A one-dimensional cluster A₄B₂ with contact forces

The real line holds four bosons A of mass 1 and two bosons B of mass 9. H = Σpᵢ²/2mᵢ + Σgᵢⱼδ(xᵢ − xⱼ) over 15 pairs (ħ = 1), where g(AA) = −3, g(AB) = −2 and g(BB) = −3. Is A₄B₂ stable, and where is the bottom E of its spectrum?

Decimal bounds, including those on the margin of stability, are rounded outwards (lower ones down, upper ones up). Percentages come from the printed bounds.

A pair of reduced mass μ has the cusp exp(−κ|x|), with κ = −μg: κ(AA) = 3 × 1/2 = 3/2, κ(AB) = 2 × 9/10 = 9/5 and κ(BB) = 3 × 9/2 = 27/2. So A₂ is bound at −½ × 3/2 × 3 = −9/4, AB is bound at −½ × 9/5 × 2 = −9/5 and B₂ is bound at −½ × 27/2 × 3 = −81/4.

Hall–Post: the internal kinetic energy is the sum of the pairs' relative ones with weights (mᵢ + mⱼ)/22, and each weight divides that pair's energy. That gives E ≥ −6 × (9/4)/(1/11) − 8 × (9/5)/(5/11) − (81/4)/(9/11) = −20493/100 = −204.9300.

Barta: E is at least the least Hψ/ψ of any positive ψ. The product ψ of the 15 cusps cancels every δ, and decays in each gap at the rate a = Σκ of the pairs spanning it. With vᵢ = −∂ᵢ ln ψ/mᵢ, the nine orderings up to reflection have
ordering | a | v | Hψ/ψ = −Σ½mv² | probability, rounded to sum to 1
AAAABB | 81/10, 66/5, 153/10, 72/5, 207/10 | −81/10, −51/10, −21/10, 9/10, −7/10, 23/10 | −7443/100 | 0.1845
AAABAB | 81/10, 66/5, 153/10, 126/5, 207/10 | −81/10, −51/10, −21/10, −11/10, 9/2, 23/10 | −8739/100 | 0.1055
AAABBA | 81/10, 66/5, 153/10, 126/5, 81/10 | −81/10, −51/10, −21/10, −11/10, 19/10, 81/10 | −10251/100 | 0.2695
AABAAB | 81/10, 66/5, 267/10, 126/5, 207/10 | −81/10, −51/10, −3/2, 3/2, 9/2, 23/10 | −9099/100 | 0.0604
AABABA | 81/10, 66/5, 267/10, 126/5, 81/10 | −81/10, −51/10, −3/2, 3/2, 19/10, 81/10 | −10611/100 | 0.1544
AABBAA | 81/10, 66/5, 267/10, 66/5, 81/10 | −81/10, −51/10, −3/2, 3/2, 51/10, 81/10 | −11187/100 | 0.1474
ABAAAB | 81/10, 126/5, 267/10, 126/5, 207/10 | −81/10, −19/10, −3/2, 3/2, 9/2, 23/10 | −8523/100 | 0.0317
ABAABA | 81/10, 126/5, 267/10, 126/5, 81/10 | −81/10, −19/10, −3/2, 3/2, 19/10, 81/10 | −2007/20 | 0.0404
BAAAAB | 207/10, 126/5, 267/10, 126/5, 207/10 | −23/10, −9/2, −3/2, 3/2, 9/2, 23/10 | −7011/100 | 0.0062
The least value, in AABBAA, proves E ≥ −11187/100 = −111.8700. The probabilities go as 1/Πa, halved for AABBAA, ABAABA and BAAAAB with no separate mirror image, and averaging with their unrounded values gives E ≤ −96.1384.

The v need not be a gradient. Squaring ∂ᵢ + mᵢvᵢ proves E ≥ −max Σ½mv² whenever the separation speeds of two neighbours, before and after their exchange, add up to at least −2g: 6 for AA, 4 for AB and 6 for BB. The optimum rounds to this, with v reversed and negated in mirror images.
ordering | v | Σ½mv²
AAAABB | −9.24, −6.24, −3.24, −0.24, −0.45, 2.55 | 97.6077
AAABAB | −8.77, −5.77, −2.77, −0.98, 3.23, 2.55 | 97.73885
AAABBA | −8.38, −5.38, −2.38, −0.97, 2.03, 6.71 | 97.70675
AABAAB | −8.3, −5.3, −1.58, 0.63, 3.63, 2.63 | 97.63675
AABABA | −7.9, −4.9, −1.52, 1.07, 2.03, 7.03 | 97.43375
AABBAA | −7.54, −4.54, −1.5, 1.5, 4.54, 7.54 | 97.7132
ABAAAB | −7.84, −2.23, −1.95, 1.05, 4.05, 2.74 | 97.5488
ABAABA | −7.43, −2.12, −1.5, 1.5, 2.12, 7.43 | 97.9045
BAAAAB | −2.89, −4.5, −1.5, 1.5, 4.5, 2.89 | 97.6689
In AAABBA, for instance, AA has 2 × 3 = 6, AB has 1.41 + 2.59 = 4 with AABABA, BB has 2 × 3 = 6 and BA has 4.68 − 0.68 = 4 with AAABAB. Hence E ≥ −97.9045.

For an upper bound, let the rate in a gap depend freely on the two groups that it separates: a = 7.8 for A–A₃B₂, 22.2 for B–A₄B, 13.1 for A₂–A₂B₂, 25.7 for AB–A₃B, 16.5 for B₂–A₄, 16 for A₃–AB₂ and 26.8 for A₂B–A₂B.
ordering | probability | v | Σ½mv² | contacts Σga
AAAABB | 0.1533 | −7.8, −5.3, −2.9, −0.5, −19/30, 37/15 | 77.98 | −23.4 − 39.3 − 48 − 33 − 66.6 = −210.3
AAABAB | 0.0984 | −7.8, −5.3, −2.9, −97/90, 3.5, 37/15 | 87.40 | −23.4 − 39.3 − 32 − 51.4 − 44.4 = −190.5
AAABBA | 0.2802 | −7.8, −5.3, −2.9, −97/90, 179/90, 7.8 | 102.1 | −23.4 − 39.3 − 32 − 77.1 − 15.6 = −187.4
AABAAB | 0.0588 | −7.8, −5.3, −137/90, 1.1, 3.5, 37/15 | 89.00 | −23.4 − 26.2 − 53.6 − 77.1 − 44.4 = −224.7
AABABA | 0.1673 | −7.8, −5.3, −137/90, 1.1, 179/90, 7.8 | 103.7 | −23.4 − 26.2 − 53.6 − 51.4 − 15.6 = −170.2
AABBAA | 0.1641 | −7.8, −5.3, −137/90, 137/90, 5.3, 7.8 | 109.8 | −23.4 − 26.2 − 80.4 − 26.2 − 23.4 = −179.6
ABAAAB | 0.0300 | −7.8, −179/90, −1.1, 1.1, 3.5, 37/15 | 82.94 | −15.6 − 51.4 − 80.4 − 77.1 − 44.4 = −268.9
ABAABA | 0.0426 | −7.8, −179/90, −1.1, 1.1, 179/90, 7.8 | 97.65 | −15.6 − 51.4 − 80.4 − 51.4 − 15.6 = −214.4
BAAAAB | 0.0053 | −37/15, −3.5, −1.1, 1.1, 3.5, 37/15 | 68.22 | −44.4 − 77.1 − 80.4 − 77.1 − 44.4 = −323.4
The unrounded entries give E ≤ −96.7814, and sums of 3, 8 and 24 such functions, which lack in–out correlation between identical particles, give −96.8243, −96.9111 and −96.9481 (1.0 s).

Against E ≤ −96.9481, relative gaps are 111% for Hall–Post, 15% for Barta and 0.72% for the unrounded v, whose bound is −97.6500 (20 ms). Uncertified, the optimum's multipliers (and the trial state) give probability 0.296 (0.283) to AAABBA, 0.190 (0.170) to AABBAA and 0.181 (0.168) to AABABA, the trial state's three likeliest orderings, while ⟨δ⟩ is 3.85 (3.78) for AA, 5.07 (5.05) for AB and 14.98 (14.99) for BB.

The same bound on the fragments gives thresholds of at least −63.4747 for A + A₃B₂, at least −42.9614 for B + A₄B, at least −42.9037 for A₂ + A₂B₂, −171/4 for B₂ + A₄, at least −35.9777 for A₃ + AB₂, at least −22.8175 for AB + A₃B and at least −16.1014 for A₂B + A₂B. So A₄B₂ is stable, by at least 33.4734, or about 35% of |E|.